From DQ towards DQG, one inequality at a time: triplet N₃⁺ with N1–N2–N3 at 120°, (6e, 6o)

The model geometry, chosen for the triplet, is linear, with these bond lengths in Å: N1–N2, N2–N3 1.18. From there the angle N1–N2–N3 is set to 120°. H is the Coulomb Hamiltonian of 6 electrons in the 6 natural orbitals of a ³B₁ CASSCF/cc-pVDZ solution, with 7 inner orbitals (4 a₁, 3 b₂) kept full. This finite model is defined by its integrals in double precision, and its lower bounds say nothing about the continuum.

Orbitals (C2v labels; main atomic weights):
1 (b₁): π(N–N); N2 2p 57%, N1/N3 2p 42%
2 (a₁): in-plane π(N–N); N2 2p 52%, N1/N3 2p 36%
3 (a₂): nonbonding π; N1/N3 2p 99%
4 (b₂): nonbonding; N1/N3 2p 98%
5 (a₁): in-plane π*(N–N); N1/N3 2p 64%, N2 2p 30%
6 (b₁): π*(N–N); N1/N3 2p 57%, N2 2p 42%

The determinant Φ with occupations |221100⟩ and unpaired spins up lies at −162.7822 hartree. E is H's lowest triplet eigenvalue, in millihartree (mEh) from there, and −E will be called the correlation energy. Starting from the DQ lower bound, how much does each short violated inequality of type G buy?

Energy bounds are rounded outwards (lower ones down, upper ones up). The gaps and percentages that follow come from the printed numbers.

⟨H⟩ is linear in the one- and two-electron density matrices (the moments), so its minimum under conditions that every state obeys is a lower bound, here certified in interval arithmetic. The minimizing moments are called the optimum. With annihilators a, occupations n = a†a and their total N, ⟨B†B⟩ ≥ 0 for any linear combination B of monomials aa (D), a†a† (Q) or a†a (G). With S_z = S = 1, the sum rules are ⟨X(N↑ − 4)⟩ = ⟨X(N↓ − 2)⟩ = ⟨XS₊⟩ = 0 for X = 1 or a†a.

Full CI (51 ³B₁ functions) gives a state Ψ with the leading weights |221100⟩ 0.847, |211110⟩ 0.044, |121101⟩ 0.034, |201120⟩ 0.019, |111111⟩ 0.019, |021102⟩ 0.011 and occupations 1.906, 1.886, 1.003, 0.990, 0.124, 0.091. Ψ proves E ≤ −152.25 and is numerically exact, so a lower bound's gap to that is its own slack. DQ gives E ≥ −528.1, a gap of 247% of the correlation energy, and DQG gives E ≥ −163.13 (7.1%, in 0.08 s). Each step below finds a few monomials that expose a violation in the last optimum, imposes the condition on all their combinations (a small block of its matrix), and minimizes again. Progress is given as a share of the way from DQ to DQG. Moments are uncertified, and those of the DQ optimum include the occupations 1.526, 1.543, 1.037, 0.945, 0.500, 0.449.

Step 1. The optimum violates G on orbitals 1 [π(N–N)], 3 [nonbonding π], 4 [nonbonding], 5 [in-plane π*(N–N)] and 6 [π*(N–N)]. Take B₁ = a†₅↑a₄↑, B₂ = a†₁↓a₃↓ and B₃ = a†₃↑a₆↑.
rounded mean of | Ψ | DQ
B₁†B₁ = n₄↑(1−n₅↑) = n₄↑ − n₄↑n₅↑ | 0.913 | 0.577
B₂†B₂ = (1−n₁↓)n₃↓ = n₃↓ − n₁↓n₃↓ | 0.033 | 0.316
B₃†B₃ = (1−n₃↑)n₆↑ = n₆↑ − n₃↑n₆↑ | 0.030 | 0.274
B₁†B₂ = a†₄↑a₅↑a†₁↓a₃↓ = a†₁↓a†₄↑a₅↑a₃↓ | −0.102 | −0.432
B₁†B₃ = a†₄↑a₅↑a†₃↑a₆↑ = −a†₃↑a†₄↑a₆↑a₅↑ | 0.056 | 0.356
B₂†B₃ = a†₃↓a₁↓a†₃↑a₆↑ = −a†₃↑a†₃↓a₆↑a₁↓ | −0.008 | 0.135
For B = B₁ + B₂ − B₃, the last column gives ⟨B†B⟩ = 0.577 + 0.316 + 0.274 − 2×0.432 − 2×0.356 − 2×0.135 = −0.679, against 0.676 in Ψ. Then E ≥ −526.2, up by 1.9, and 0.5% of the way.

Step 2. The optimum violates G on orbitals 1 [π(N–N)], 3 [nonbonding π], 4 [nonbonding] and 5 [in-plane π*(N–N)]. Take B₁ = a†₅↑a₁↓ and B₂ = a†₄↑a₃↓.
rounded mean of | Ψ | after step 1
B₁†B₁ = n₁↓(1−n₅↑) = n₁↓ − n₁↓n₅↑ | 0.875 | 0.416
B₂†B₂ = n₃↓(1−n₄↑) = n₃↓ − n₃↓n₄↑ | 0.014 | 0.028
B₁†B₂ = a†₁↓a₅↑a†₄↑a₃↓ = −a†₁↓a†₄↑a₅↑a₃↓ | 0.102 | 0.312
In the last column the cross term's size exceeds the Cauchy–Schwarz limit √(0.416×0.028) = 0.108. For B = B₁ − B₂, ⟨B†B⟩ = 0.416 + 0.028 − 2×0.312 = −0.180, against 0.685 in Ψ. Then E ≥ −525.2, up by 1.0, and 0.8% of the way.

Step 3. The optimum violates G on orbitals 1 [π(N–N)] and 2 [in-plane π(N–N)]. For B = a†₂↑a₁↓, B†B = n₁↓(1−n₂↑) = n₁↓ − n₁↓n₂↑ has the mean 0.031 in Ψ, but −0.066 in that optimum. Then E ≥ −522.3, up by 2.9, and 1.6% of the way.

Step 4. The optimum violates G on orbitals 1 [π(N–N)], 2 [in-plane π(N–N)], 3 [nonbonding π], 4 [nonbonding] and 6 [π*(N–N)]. Take B₁ = a†₄↓a₁↓, B₂ = a†₂↓a₃↓ and B₃ = a†₄↑a₆↑.
rounded mean of | Ψ | after step 3
B₁†B₁ = n₁↓(1−n₄↓) = n₁↓ − n₁↓n₄↓ | 0.908 | 0.480
B₂†B₂ = (1−n₂↓)n₃↓ = n₃↓ − n₂↓n₃↓ | 0.007 | 0.202
B₃†B₃ = (1−n₄↑)n₆↑ = n₆↑ − n₄↑n₆↑ | 0.009 | 0.102
B₁†B₂ = a†₁↓a₄↓a†₂↓a₃↓ = −a†₁↓a†₂↓a₄↓a₃↓ | −0.022 | −0.277
B₁†B₃ = a†₁↓a₄↓a†₄↑a₆↑ = a†₁↓a†₄↑a₆↑a₄↓ | 0.040 | −0.216
B₂†B₃ = a†₃↓a₂↓a†₄↑a₆↑ = a†₃↓a†₄↑a₆↑a₂↓ | −0.004 | −0.070
For B = B₁ + B₂ + B₃, the last column gives ⟨B†B⟩ = 0.480 + 0.202 + 0.102 − 2×0.277 − 2×0.216 − 2×0.070 = −0.342, against 0.952 in Ψ. Then E ≥ −519.5, up by 2.8, and 2.4% of the way.

Step 5. The optimum violates G on orbitals 1 [π(N–N)], 2 [in-plane π(N–N)], 3 [nonbonding π], 4 [nonbonding] and 6 [π*(N–N)]. Take B₁ = a†₄↓a₂↓, B₂ = a†₃↑a₆↑ and B₃ = a†₁↓a₃↓.
rounded mean of | Ψ | after step 4
B₁†B₁ = n₂↓(1−n₄↓) = n₂↓ − n₂↓n₄↓ | 0.925 | 0.496
B₂†B₂ = (1−n₃↑)n₆↑ = n₆↑ − n₃↑n₆↑ | 0.030 | 0.319
B₃†B₃ = (1−n₁↓)n₃↓ = n₃↓ − n₁↓n₃↓ | 0.033 | 0.300
B₁†B₂ = a†₂↓a₄↓a†₃↑a₆↑ = a†₂↓a†₃↑a₆↑a₄↓ | −0.069 | −0.359
B₁†B₃ = a†₂↓a₄↓a†₁↓a₃↓ = a†₁↓a†₂↓a₄↓a₃↓ | 0.022 | 0.243
B₂†B₃ = a†₆↑a₃↑a†₁↓a₃↓ = −a†₁↓a†₆↑a₃↓a₃↑ | −0.008 | 0.185
For B = B₁ + B₂ − B₃, the last column gives ⟨B†B⟩ = 0.496 + 0.319 + 0.300 − 2×0.359 − 2×0.243 − 2×0.185 = −0.459, against 0.822 in Ψ. Then E ≥ −517.3, up by 2.2, and 3.0% of the way.

Step 6. The optimum violates G on orbitals 5 [in-plane π*(N–N)] and 6 [π*(N–N)]. For B = a†₆↑a₅↓, B†B = n₅↓(1−n₆↑) = n₅↓ − n₅↓n₆↑ has the mean 0.030 in Ψ, but −0.082 in that optimum. Then E ≥ −515.7, up by 1.6, and 3.4% of the way.

Step 7. The optimum violates G on orbitals 1 [π(N–N)], 2 [in-plane π(N–N)], 3 [nonbonding π], 4 [nonbonding] and 5 [in-plane π*(N–N)]. Take B₁ = a†₄↑a₅↑, B₂ = a†₁↓a₃↓ and B₃ = a†₂↓a₄↓.
rounded mean of | Ψ | after step 6
B₁†B₁ = (1−n₄↑)n₅↑ = n₅↑ − n₄↑n₅↑ | 0.041 | 0.399
B₂†B₂ = (1−n₁↓)n₃↓ = n₃↓ − n₁↓n₃↓ | 0.033 | 0.322
B₃†B₃ = (1−n₂↓)n₄↓ = n₄↓ − n₂↓n₄↓ | 0.031 | 0.281
B₁†B₂ = a†₅↑a₄↑a†₁↓a₃↓ = a†₁↓a†₅↑a₄↑a₃↓ | 0.011 | −0.215
B₁†B₃ = a†₅↑a₄↑a†₂↓a₄↓ = −a†₂↓a†₅↑a₄↓a₄↑ | −0.006 | 0.256
B₂†B₃ = a†₃↓a₁↓a†₂↓a₄↓ = −a†₂↓a†₃↓a₄↓a₁↓ | −0.025 | 0.228
For B = B₁ + B₂ − B₃, the last column gives ⟨B†B⟩ = 0.399 + 0.322 + 0.281 − 2×0.215 − 2×0.256 − 2×0.228 = −0.396, against 0.189 in Ψ. Then E ≥ −513.2, up by 2.5, and 4.1% of the way.

Step 8. The optimum violates G on orbitals 1 [π(N–N)], 3 [nonbonding π], 4 [nonbonding], 5 [in-plane π*(N–N)] and 6 [π*(N–N)]. Take B₁ = a†₆↑a₄↑, B₂ = a†₃↑a₅↑ and B₃ = a†₁↓a₄↓.
rounded mean of | Ψ | after step 7
B₁†B₁ = n₄↑(1−n₆↑) = n₄↑ − n₄↑n₆↑ | 0.905 | 0.345
B₂†B₂ = (1−n₃↑)n₅↑ = n₅↑ − n₃↑n₅↑ | 0.010 | 0.148
B₃†B₃ = (1−n₁↓)n₄↓ = n₄↓ − n₁↓n₄↓ | 0.006 | 0.137
B₁†B₂ = a†₄↑a₆↑a†₃↑a₅↑ = a†₃↑a†₄↑a₆↑a₅↑ | −0.056 | −0.199
B₁†B₃ = a†₄↑a₆↑a†₁↓a₄↓ = a†₁↓a†₄↑a₆↑a₄↓ | 0.040 | −0.136
B₂†B₃ = a†₅↑a₃↑a†₁↓a₄↓ = −a†₁↓a†₅↑a₄↓a₃↑ | −0.003 | −0.120
For B = B₁ + B₂ + B₃, the last column gives ⟨B†B⟩ = 0.345 + 0.148 + 0.137 − 2×0.199 − 2×0.136 − 2×0.120 = −0.280, against 0.883 in Ψ. Then E ≥ −510.9, up by 2.3, and 4.7% of the way.

Step 9. The optimum violates G on orbital 6 [π*(N–N)]. For B = a†₆↑a₆↓, B†B = (1−n₆↑)n₆↓ = n₆↓ − n₆↑n₆↓ has the mean 0.016 in Ψ, but −0.053 in that optimum. Then E ≥ −509.1, up by 1.8, and 5.2% of the way.

Step 10. The optimum violates G on orbitals 1 [π(N–N)] and 2 [in-plane π(N–N)]. For B = a†₁↑a₂↓, B†B = (1−n₁↑)n₂↓ = n₂↓ − n₁↑n₂↓ has the mean 0.021 in Ψ, but −0.045 in that optimum. Then E ≥ −508.2, up by 0.9, and 5.5% of the way.

Some later steps, taken in the same way:
step | type | the block's lowest eigenvalue | E ≥ | of the way | gap over −E
15 | G | −0.034 | −505.5 | 6.2% | 232%
20 | G | −0.020 | −504.3 | 6.5% | 231%
30 | G | −0.016 | −501.7 | 7.2% | 230%
40 | G | −0.016 | −499.7 | 7.8% | 228%

At step 10, withdrawing the block of step 1, 2, 3, 4, 5, 6, 7, 8, 9 or 10 would cost 5.0, under 0.1, 1.9, 3.5, 8.7, 2.2, 2.1, 3.2, 1.8 or 0.9 mEh. After step 40, the whole matrix still has an eigenvalue of −0.78 in G.